Ground-space overlaps and the gap of a 5-state chain with a matrix-product ground state

On an infinite chain with the states |0⟩, |1⟩, |2⟩, |3⟩, |4⟩, Ω has amplitudes ⋯A(s₁)A(s₂)⋯, where
A(0) = [[0,1,0], [0,0,1], [1,0,0]]
A(1) = [[0,0,1], [−2,0,0], [0,1,0]]
A(2) = [[0,2,0], [0,0,−2], [−1,0,0]]
A(3) = [[1,0,0], [0,−1,0], [0,0,−2]]
A(4) = [[2,0,0], [0,1,0], [0,0,−2]]
In H = Σhᵢ, each h projects 2 adjacent sites on the kernel of their density matrix in Ω. Bound the bulk gap Δ.

All bounds are rounded outwards (lower ones down, upper ones up). Percentages come from the printed bounds.

The entries of A(s₁)A(s₂) give the 2-site states that occur in Ω:
(1,1): −2|01⟩ + |10⟩ − |12⟩ − 4|21⟩ + |33⟩ + 2|34⟩ + 2|43⟩ + 4|44⟩
(1,2): −|03⟩ + |04⟩ + |11⟩ − 2|23⟩ + 2|24⟩ + |30⟩ + 2|32⟩ + 2|40⟩ + 4|42⟩
(1,3): |00⟩ − 2|02⟩ − 2|13⟩ − 2|14⟩ + 2|20⟩ − 4|22⟩ + |31⟩ + 2|41⟩
(2,1): |00⟩ − |02⟩ − 2|13⟩ − 4|14⟩ − 2|20⟩ + 2|22⟩ + 2|31⟩ − 2|41⟩
(2,2): |01⟩ − 2|10⟩ − 4|12⟩ − 2|21⟩ + |33⟩ − |34⟩ − |43⟩ + |44⟩
(2,3): −2|03⟩ − 2|04⟩ − 2|11⟩ + 4|23⟩ + 4|24⟩ − |30⟩ + 2|32⟩ + |40⟩ − 2|42⟩
(3,1): |03⟩ + 2|04⟩ − 2|11⟩ − |23⟩ − 2|24⟩ − 2|30⟩ + 2|32⟩ − 2|40⟩ + 2|42⟩
(3,2): |00⟩ + 2|02⟩ − |13⟩ + |14⟩ − |20⟩ − 2|22⟩ − 2|31⟩ − 2|41⟩
(3,3): |01⟩ + |10⟩ − 2|12⟩ − |21⟩ + 4|33⟩ + 4|34⟩ + 4|43⟩ + 4|44⟩
They span 9 of 25 dimensions. Products of length 2 span all 3×3 matrices and 3 sites have exactly 9 zero-energy states. So on any longer stretch those differ only by their end indices, and Ω is the infinite chain's only one.

Lower bounds. Let εₘ be the least nonzero level of m consecutive terms with open ends. Terms more than 1 apart commute, so their products are ≥ 0, and ‖h‖ ≤ 1. Squaring the block and adding its translates, as Knabe did, then gives Δ ≥ (mεₘ − 1)/(m − 1), which no length below makes positive. A semidefinite program also finds a γ for which H² − γH splits into positive m-term pieces and positive distant products, so Δ ≥ γ.
m | largest matrix | εₘ ≥ | unknowns in the program | γ | seconds
2 | 42 | 0.0774 | 51 | fails (≈ −0.58) | 0.06
3 | 209 | 0.0747 | 2301 | 0.0210 | 6

The transfer map E(X) = ΣA(s)XA(s)ᵀ is [[5,5,1], [4,2,5], [2,1,8]] on X₁₁,X₂₂,X₃₃ and [[1,−3,−2], [−2,0,3], [−1,1,−6]] on X₁₂,X₂₃,X₃₁ (likewise transposed). From (x + 2)²(x + 1)(x − 5)(x − 11)(x² + 3x − 23)² = 0 its top eigenvalue is λ = 11, with left eigenvector L = diag(11, 8, 17) and right R = diag(1, 1, 1). The next in modulus is −6.52, so the correlation length is 1.91.

Inner products of n-site ground states are entries of Eⁿ, here block by block:
E²: [[47,36,38], [38,29,54], [30,20,71]]; [[9,−5,1], [−5,9,−14], [3,−3,41]]
E³: [[455,345,531], [414,302,615], [372,261,698]]; [[18,−26,−39], [−9,1,121], [−32,32,−261]]
They fix δ = ‖G_XY G_YZ − G_XYZ‖, where G projects on the zero-energy states of adjacent stretches X, Y, Z. Following Fannes, Nachtergaele and Werner, cover the chain by blocks XY of m terms, s = |X| = |Z| sites apart. Each is at least εₘ(1 − G), and those projectors add up to an operator with gap at least 1 − 2δ. Averaging over the s placements gives Δ ≥ (s/m)εₘ(1 − 2δ):
2+1+2 sites: δ ≤ 0.752, no bound
2+2+2 sites: δ ≤ 0.397, Δ ≥ (2/3)·0.0747·0.206 ≥ 0.0102
Nachtergaele's martingale method instead sorts an excitation by the leftmost site Z at which it leaves the ground space. If YZ has n sites and m terms, X is infinite and δ√n < 1, then Δ ≥ εₘ(1 − δ√n)²/m:
∞+2+1 sites: δ ≤ 0.468, δ√3 ≤ 0.811, Δ ≥ 0.0774·0.189²/2 ≥ 0.00138
∞+3+1 sites: δ ≤ 0.29, δ√4 ≤ 0.58, Δ ≥ 0.0747·0.42²/3 ≥ 0.00439

One site has density matrix [[36,0,−11,0,0], [0,60,0,0,0], [−11,0,93,0,0], [0,0,0,87,82], [0,0,0,82,120]]/396. A single mode Σₓe^(ikx)(Oₓ − ⟨O⟩)Ω is orthogonal to Ω, so Δ is at most its energy f/S, where f and S are the Fourier sums over all x of ⟨O₀†HOₓ⟩ and of the connected Cₓ = ⟨O₀†Oₓ⟩. Cₓ and S come from unrounded values. The 9 best distinct bounds from the |s⟩⟨t|, with k the best multiple of π/2 or π/3 for each O:
O | ⟨O⟩ | C₀, C₁, C₂ | f | k | S | Δ ≤
|1⟩⟨0| | 0 | 1/11, −7/1452, 20/3993 | 0.09235 + 0.003187 cos k | π | 0.1197 | 0.745
|2⟩⟨0| | −1/36 | 0.0901, −0.0150, 0.00113 | 0.0666 − 0.00812 cos k | π | 389/3168 | 0.609
|2⟩⟨1| | 0 | 5/33, 71/2178, 14/3993 | 0.1189 + 0.01644 cos k | 0 | 0.2344 | 0.578
|2⟩⟨2| | 31/132 | 0.180, 13/1584, −0.000621 | 0.176 − 0.0230 cos k | 0 | 0.195 | 0.785
|2⟩⟨3| | 0 | 29/132, −7/2178, 40/11979 | 0.146 − 0.00367 cos k | π | 0.250 | 0.599
|2⟩⟨4| | 0 | 10/33, −1/99, 31/3993 | 0.2124 + 0.007160 cos k | π | 0.3757 | 0.547
|3⟩⟨0| | 0 | 1/11, −29/4356, 7/1452 | 0.1104 + 0.01187 cos k | π | 973/7722 | 0.782
|4⟩⟨0| | 0 | 1/11, −31/2178, 0.0127 | 0.09625 + 0.0002249 cos k | π | 0.1749 | 0.550
|4⟩⟨1| | 0 | 5/33, −7/2178, 59/7986 | 0.1689 + 0.007815 cos k | π | 0.2050 | 0.786
Optimizing a plane wave of one tensor that replaces the A's on 1, 2, 3 sites (36, 180, 900 parameters, 6 s) gives Δ ≤ 0.0668, 0.0535, 0.0526 at k = π.

So 0.0210 ≤ Δ ≤ 0.0526, a width of 60% of the upper bound. Overlapping blocks reach 19% of the upper bound, and the martingale method 8.3%.